Ground-state bootstrap of a circuit of four Josephson junctions on three islands

Superconducting islands 1, 2 and 3 and the ground, 0, are joined by the junctions 1–2, 1–3, 2–0 and 2–3. A junction of the default area, 1, has capacitance C and Josephson energy 3, in units of e²/2C. A further capacitance 2C joins 3–0. H = 4nᵀc⁻¹n + V, where c is the capacitance matrix in units of C, nⱼ = −i ∂/∂φⱼ counts Cooper pairs, with no cut-off, and
  V = −3 cos φ₂ − 3 cos(φ₁ − φ₃) − 3 cos(φ₁ − φ₂) − 3 cos(φ₂ − φ₃).
Bound the ground energy E₀ on both sides.

Bounds, including derived ones, are rounded outwards (lower ones down, upper ones up). Gaps and growth factors come from the printed numbers.

Here c = [2, −1, −1; −1, 3, −1; −1, −1, 4], so the charging energy is (44n₁² + 40n₁n₂ + 32n₁n₃ + 28n₂² + 24n₂n₃ + 20n₃²)/13. The ground state is invariant under (φ₁, φ₂, φ₃) → (−φ₁, −φ₂, −φ₃). For an angle θ, write i[H, θ] = 2κm with [θ, m] = i, and V′ = i[m, V]. The stationarity of m sin tθ is the recursion 2κt⟨m cos tθ m⟩ = ⟨V′ sin tθ⟩ − ½κt³⟨cos tθ⟩. For instance, at t = 1:
  θ = φ₁ − φ₃: κ = 32/13, m = 0.875n₁ + 0.25n₂ − 0.125n₃, V′ = 0.75 sin φ₂ + 3 sin(φ₁ − φ₃) + 1.875 sin(φ₁ − φ₂) + 1.125 sin(φ₂ − φ₃)
    ⟨m cos θ m⟩ = (312 − 256⟨cos(φ₁ − φ₃)⟩ + 117⟨cos(φ₁ − φ₂)⟩ + 195⟨cos(φ₂ − φ₃)⟩ − 78⟨cos(φ₁ + φ₂ − φ₃)⟩ + 78⟨cos(φ₁ − φ₂ − φ₃)⟩ − 312⟨cos(2φ₁ − 2φ₃)⟩ − 195⟨cos(2φ₁ − φ₂ − φ₃)⟩ − 117⟨cos(φ₁ + φ₂ − 2φ₃)⟩)/1024
  θ = φ₁ − φ₂: κ = 32/13, m = 0.75n₁ − 0.25n₂ + 0.125n₃, V′ = −0.75 sin φ₂ + 1.875 sin(φ₁ − φ₃) + 3 sin(φ₁ − φ₂) − 1.125 sin(φ₂ − φ₃)
    ⟨m cos θ m⟩ = (312 + 78⟨cos φ₁⟩ + 117⟨cos(φ₁ − φ₃)⟩ − 256⟨cos(φ₁ − φ₂)⟩ + 195⟨cos(φ₂ − φ₃)⟩ − 78⟨cos(φ₁ − 2φ₂)⟩ − 195⟨cos(2φ₁ − φ₂ − φ₃)⟩ − 312⟨cos(2φ₁ − 2φ₂)⟩ − 117⟨cos(φ₁ − 2φ₂ + φ₃)⟩)/1024

For a real periodic F, H is the local energy ε = (H exp F)/exp F plus a positive form in the operators ∂ⱼ − ∂ⱼF. Take
  F = 0.6 cos φ₂ + 0.6 cos(φ₁ − φ₃) + 0.6 cos(φ₁ − φ₂) + 0.6 cos(φ₂ − φ₃)
  ∂₁F = −0.6 sin(φ₁ − φ₃) − 0.6 sin(φ₁ − φ₂)
  ∂₂F = −0.6 sin φ₂ + 0.6 sin(φ₁ − φ₂) − 0.6 sin(φ₂ − φ₃)
  ∂₃F = 0.6 sin(φ₁ − φ₃) + 0.6 sin(φ₂ − φ₃)
  ε = (−522 − 72 cos φ₁ − 555 cos φ₂ − 144 cos φ₃ − 603 cos(φ₁ − φ₃) − 603 cos(φ₁ − φ₂) + 126 cos 2φ₂ − 795 cos(φ₂ − φ₃) + 72 cos(φ₁ + φ₂ − φ₃) − 72 cos(φ₁ − φ₂ − φ₃) + 72 cos(φ₁ − 2φ₂) + 144 cos(2φ₂ − φ₃) + 144 cos(2φ₁ − 2φ₃) + 180 cos(2φ₁ − φ₂ − φ₃) + 144 cos(2φ₁ − 2φ₂) + 108 cos(φ₁ + φ₂ − 2φ₃) + 108 cos(φ₁ − 2φ₂ + φ₃) + 108 cos(2φ₂ − 2φ₃))/325
A sum of squares proves ε ≥ −7.5, so E₀ ≥ −7.5.

At level L, an operator O combines products of up to L of V's exponentials, and of up to L − 1 with one nⱼ. Every state has ⟨O†O⟩ ≥ 0, and the ground state is stationary and has ⟨O†[H, O]⟩ ≥ 0 too. The least and greatest ⟨H⟩ that they allow bound E₀, by exactly checked semidefinite duals. The gap is from the lower bound to the best trial energy, relative to the zero-point energy, E₀ − min V ≈ 5.65.

L | operators | lower, from ⟨O†O⟩ alone | lower | upper | gap | seconds
1 | 12 | −6.96 | −6.84 | none | 0.087 | 0.1
2 | 62 | −6.399 | −6.363 | −4.43 | 0.0030 | 7

Trial states give E₀ ≤ −4.46 (a product state) and E₀ ≤ −6.346 (all |nⱼ| ≤ 9). With constraints left out at level 2:

restriction | lower | distance from the best trial energy grows by
only multiples of one term's angle | −6.368 | ×1.3
⟨O†[H, O]⟩ ≥ 0 only at level 1, stationarity kept | −6.398 | ×3.1
no product of two exponentials | −6.426 | ×4.7
no new operator uses φ₁ − φ₂ | −6.374 | ×1.6
no new operator uses φ₂ − φ₃ | −6.380 | ×2.0

The constraints bound other means too. The last two columns are uncertified.

mean of | certified at level 2, with ⟨H⟩ ≤ the trial energy | an optimum of ⟨O†O⟩ ≥ 0 at level 1 | product state
cos(φ₁ − φ₂) | [0.733, 0.745] | 0.74 | 0.56
cos(φ₁ − φ₃) | [0.733, 0.745] | 0.74 | 0.54
cos φ₂ | [0.697, 0.726] | 0.72 | 0.81
cos(φ₂ − φ₃) | [0.7745, 0.7836] | 0.78 | 0.64
n₁² | [0.505, 0.535] | 0.41 | 0.32
n₁n₂ | [−0.271, −0.251] | −0.21 | 0 within 10⁻⁴
n₃² | [0.680, 0.722] | 0.56 | 0.53

O = −sin φ₂ + 0.2 sin(φ₁ − φ₃) − 0.2 sin(φ₁ − φ₂) + 0.8 sin(φ₂ − φ₃) has zero mean, ⟨O[H, O]⟩ ≤ 1.244 and ⟨O²⟩ ≥ 0.442, so E₁ − E₀ ≤ 2.815 (diagonalization gives 2.047). With a flux phase of π on junction 2–3 instead, level 2 and a trial state put E₀ in [−3.608, −3.589], higher by at least 2.73. Second-order perturbation theory gives −8.18, which is provably too low. The harmonic approximation min V + ½Σω, with min V ≈ −12 and ω ≈ 2.35, 4.90, 4.90, gives −5.925, which is provably too high.